Bounds on the magnetization curve of the spin-1/2 Heisenberg antiferromagnet on the bond-decorated dice lattice, J = (1, 1/4)

Spins 1/2 sit on the infinite dice lattice with an extra site on every bond. Its 2D cell has nine sites (A, B1, B2, C1 to C6), and C1(1,0) is C1 shifted by (1,0) cells. Each cell's twelve bonds form two symmetry classes:
class 1, J₁ = 1: B1–C1, B1–C2, B1–C3, B2–C4, B2–C5, B2–C6 (making three-arm stars)
class 2, J₂ = 1/4: A–C1(1,0), A–C2, A–C3(0,1), A–C4, A–C5(1,−1), A–C6(1,0) (making six-arm stars)
H = Σ J Sᵢ·Sⱼ − h Σ Sᶻᵢ counts each bond once, with ħ = 1. Bound the ground-state energy per site e at every h ≥ 0, and the field h* at which all spins become polarized.

Decimal bounds and ranges are rounded outwards (lower ends down, upper ends up). Gaps and the trial energy's size come from the rounded bounds.

Let c₁, c₂ be the mean of ⟨S·S⟩ over each class, and m that of ⟨Sᶻ⟩, which by site letter is m = (1/9)m(A) + (2/9)m(B) + (2/3)m(C). Then e = (2/3)c₁ + (1/6)c₂ − hm. A piece with total spin T has Tᶻ ≤ T, so any rising line under its levels, plotted against T, is an operator inequality in Tᶻ. Averaged over the piece's symmetry copies, it holds for these means in any state. S₁, S₂, … are a piece's spins as listed, and a sum of spins shares its letter with its quantum number.

The bond B1–C1 has levels −3/4, 1/4 at T = 0, 1, so c₁ ≥ max[−3/4, m(B) + m(C) − 3/4].
The bond A–C1(1,0) likewise gives c₂ ≥ max[−3/4, m(A) + m(C) − 3/4].
(a) On the three-arm star {B1, C1, C2, C3}, K = S₂+S₃+S₄ and T = S₁+K give S₁·K = (1/2)T(T+1) − (1/2)K(K+1) − 3/8. Its lowest level for each T is −3/4, −5/4, 3/4 at T = 0, 1, 2, and Tᶻ averages to m(B) + 3m(C). So
  3c₁ ≥ max[−5/4, 2m(B) + 6m(C) − 13/4].
(b) On the six-arm star {A, C2, C4, C1(1,0), C3(0,1), C6(1,0), C5(1,−1)}, K = S₂+…+S₇ and T = S₁+K give S₁·K = (1/2)T(T+1) − (1/2)K(K+1) − 3/8. Its lowest level for each T is −1, −3/2, −2, 3/2 at T = 1/2, 3/2, 5/2, 7/2, and Tᶻ averages to m(A) + 6m(C). So
  6c₂ ≥ max[−2, (7/2)m(A) + 21m(C) − 43/4].

Minimizing e under these, with c₁ ≤ 1/4, c₂ ≤ 1/4, |m(A)| ≤ 1/2, |m(B)| ≤ 1/2 and |m(C)| ≤ 1/2, gives a broken line:
h | optimal c₁, c₂ | optimal m(A), m(B), m(C) | e ≥
0 to 3/2 | −5/12, −1/3 | 1/12, 0, 1/3 | −1/3 − (25/108)h
3/2 to 17/8 | −5/12, 1/12 | 1/2, 0, 1/3 | −19/72 − (5/18)h
above 17/8 | 1/4, 1/4 | 1/2, 1/2, 1/2 | 5/24 − (1/2)h
As e is concave in h, and its slope is at least −1/2, only the corners need proof, each by a positive combination of the inequalities:
  h = 0: e = (2/3)c₁ + (1/6)c₂ ≥ −5/18 − 1/18 = −1/3
  h = 3/2: e = (1/12)(c₁ − m(B) − m(C)) + (1/6)(c₂ − m(A) − m(C)) + (5/24)c₁ + (1/8)(3c₁ − 2m(B) − 6m(C)) ≥ −1/16 − 1/8 − 25/288 − 13/32 = −49/72
  h = 17/8: e = (5/72)(−m(A)) + (1/12)(c₁ − m(B) − m(C)) + (1/6)(c₂ − m(A) − m(C)) + (7/36)(3c₁ − 2m(B) − 6m(C)) ≥ −5/144 − 1/16 − 1/8 − 91/144 = −41/48

Trial states give upper bounds. In the cone state the spins have azimuth 0° at A, 0° at B1, 0° at B2, 180° at C1, 180° at C2, 180° at C3, 180° at C4, 180° at C5, 180° at C6 in every cell, and one polar angle θ. So e ≤ −(5/24) sin²θ + (5/24) cos²θ − (1/2)h cos θ, which is least at cos θ = (3/5)h, up to 1.
State 1 has A, B1 and B2 down and the rest up: c₁ = −1/4, c₂ = −1/4 and m = 1/6, so e ≤ −5/24 − (1/6)h.
State 2 has B1 and B2 down and the rest up: c₁ = −1/4, c₂ = 1/4 and m = 5/18, so e ≤ −1/8 − (5/18)h.
State 3 has all spins up: c₁ = 1/4, c₂ = 1/4 and m = 1/2, so e ≤ 5/24 − (1/2)h.

The pieces are added one at a time below. Gaps are relative to 0.208, the size of the trial energy at h = 0. The last column is what the inequalities allow once e is at most the trial energy, before that is rounded.
h | e ≥ from bonds | with (a) | with (b) | e ≤ | gap | m over its saturated value
0 | −0.625 | −0.403 | −0.334 | −0.208 (state 1) | 61% | ≤ 0.61
0.5 | −0.709 | −0.496 | −0.450 | −0.291 (state 1) | 76% | ≤ 0.70
1 | −0.792 | −0.588 | −0.565 | −0.402 (state 2) | 78% | 0.13 to 0.81
1.5 | −0.875 | −0.681 | −0.681 | −0.545 (cone) | 65% | 0.28 to 0.99
2 | −1.014 | −0.820 | −0.820 | −0.791 (state 3) | 14% | 0.45 to 1.00

Above h = 17/8 the lower bound equals the polarized state's energy, so h* ≤ 17/8. The cone is lower than that state up to h = 5/3. Small tilts εu, with u = 2, 8, 8, −3, −3, −3, −3, −3, −3 on A, B1, B2, C1, C2, C3, C4, C5, C6, do better. As Σ(uᵢ − uⱼ)² is 726 and 150 by class, they change a cell's energy by ε²/2 times hΣSᵢuᵢ² − ΣJSᵢSⱼ(uᵢ − uⱼ)² = 93h − 1527/8, which is negative for h < 509/248. So 2.052 ≤ h* ≤ 2.125.